Lowest level of an octomino with attractive walls

· A B ·
C D E F
G · H ·

In the union of these 8 unit squares, a particle has the energy ∫|∇ψ|² + ∮αψ², so that ∂ψ/∂n + αψ = 0 on the boundary. Here α = −1 on every wall. Bound the lowest eigenvalue λ, in the continuum. Then bound the probabilities of some well-occupied squares.

Bounds, including those on probabilities, are rounded outwards (lower ones down, upper ones up). Gaps and the probabilities' ranges come from the printed bounds.

A constant ψ gives λ ≤ (−1×16)/8 = −2. Along a straight run of squares, the energy per unit probability is at least the lowest level of an interval with the same length and end coefficients.

direction | runs | length | α at the ends | level ≥
along x | AB | 2 | −1, −1 | −1.440
along x | CDEF | 4 | −1, −1 | −1.067
along x | G, H | 1 | −1, −1 | −2.383
along y | AD, CG | 2 | −1, −1 | −1.440
along y | BEH | 3 | −1, −1 | −1.170
along y | F | 1 | −1, −1 | −2.383

No square's two runs are cheaper than G's, so slicing gives λ ≥ −3.823.

From above, try a piecewise bilinear ψ with these corner values:

 ·  3  2  3  ·
 9  2  1  2  7
 8  5  2  3  7
19 19  7  7  ·

Summed over A to H, ∫|∇ψ|² = (12 + 12 + 172 + 52 + 12 + 124 + 960 + 124)/6 = 734/3 and ∫ψ² = (150 + 150 + 1378 + 250 + 150 + 874 + 6330 + 874)/36 = 2539/9. The integral of ψ² is 1054 where α = −1. So λ ≤ −7284/2539 ≤ −2.868.

Hersch's method gives each shared edge its own number p, and adds p∫ψ² over that edge to the energy on one side and −p∫ψ² on the other, which changes nothing in total. Each square then separates into intervals with these Robin coefficients at their ends (α at walls), and λ is at least the lowest square's level. The table gives each interval's two coefficients and its ground state, with rounded constants and coordinates measured within the square, and adds up the exact levels, each rounded down.

square | x ends: ground state | y ends: ground state | level ≥
A | (−1, 0.34): cosh(1.12(1−x) + 0.31) | (−0.78, −1): cosh(1.45y − 0.60) | −1.256 − 2.101 = −3.357
B | (−0.34, −1): cosh(1.29x − 0.27) | (−0.35, −1): cosh(1.30y − 0.28) | −1.677 − 1.685 = −3.362
C | (−1, 1.44): sinh(0.937(1−x) + 0.78) | (−1.07, −1): cosh(1.58(1−y) − 0.75) | −0.879 − 2.484 = −3.363
D | (−1.44, 0.52): cosh(1.51(1−x) + 0.36) | (−1, 0.78): cosh(1.04(1−y) + 0.98) | −2.281 − 1.074 = −3.355
E | (−0.52, −1.07): cosh(1.40x − 0.39) | (−1.07, 0.35): cosh(1.18(1−y) + 0.30) | −1.957 − 1.404 = −3.361
F | (1.07, −1): sinh(0.989x + 1.6) | (−1, −1): cosh(1.54y − 0.77) | −0.979 − 2.383 = −3.362
G | (−1, −1): cosh(1.54x − 0.77) | (−1, 1.07): sinh(0.989(1−y) + 1.6) | −2.383 − 0.979 = −3.362
H | (−1, −1): cosh(1.54x − 0.77) | (−1, 1.07): sinh(0.989(1−y) + 1.6) | −2.383 − 0.979 = −3.362

Hence λ ≥ −3.363, set by C. Subdividing tightens this. Each row below uses the optimal p on its grid for the lower bound, and Rayleigh–Ritz with piecewise biquadratic functions for the upper one. Graded parts grow as 1:3:5:… from both ends.

parts per side | numbers p | functions | lower | upper | gap/(−upper) | time
1 | 8 | 49 | −3.361 | −3.308 | 1.6% | 7 ms
2 equal | 48 | 161 | −3.335 | −3.315 | 0.60% | 20 ms
4 graded | 224 | 577 | −3.3234 | −3.3178 | 0.17% | 30 ms
8 graded | 960 | 2177 | −3.3198 | −3.3183 | 0.045% | 0.1 s
16 graded | 3968 | 8449 | −3.31877 | −3.31838 | 0.012% | 0.6 s

Add a potential ±v where the ground state has probability P. As a trial state it gives λ(±v) ≤ λ ± vP, so with λ ≤ −3.31838, Hersch's lower bounds on λ(+v) and λ(−v) confine P.

place | v | λ(+v) ≥ | λ(−v) ≥ | proved range of P | best trial state
G | 0.02 | −3.30580 | −3.33339 | 62.9% to 75.1% | 69.2%
C | 0.1 | −3.30690 | −3.33269 | 11.4% to 14.4% | 12.9%
H | 0.05 | −3.31634 | −3.32409 | 4.0% to 11.5% | 7.2%
F | 0.05 | −3.31669 | −3.32368 | 3.3% to 10.6% | 6.4%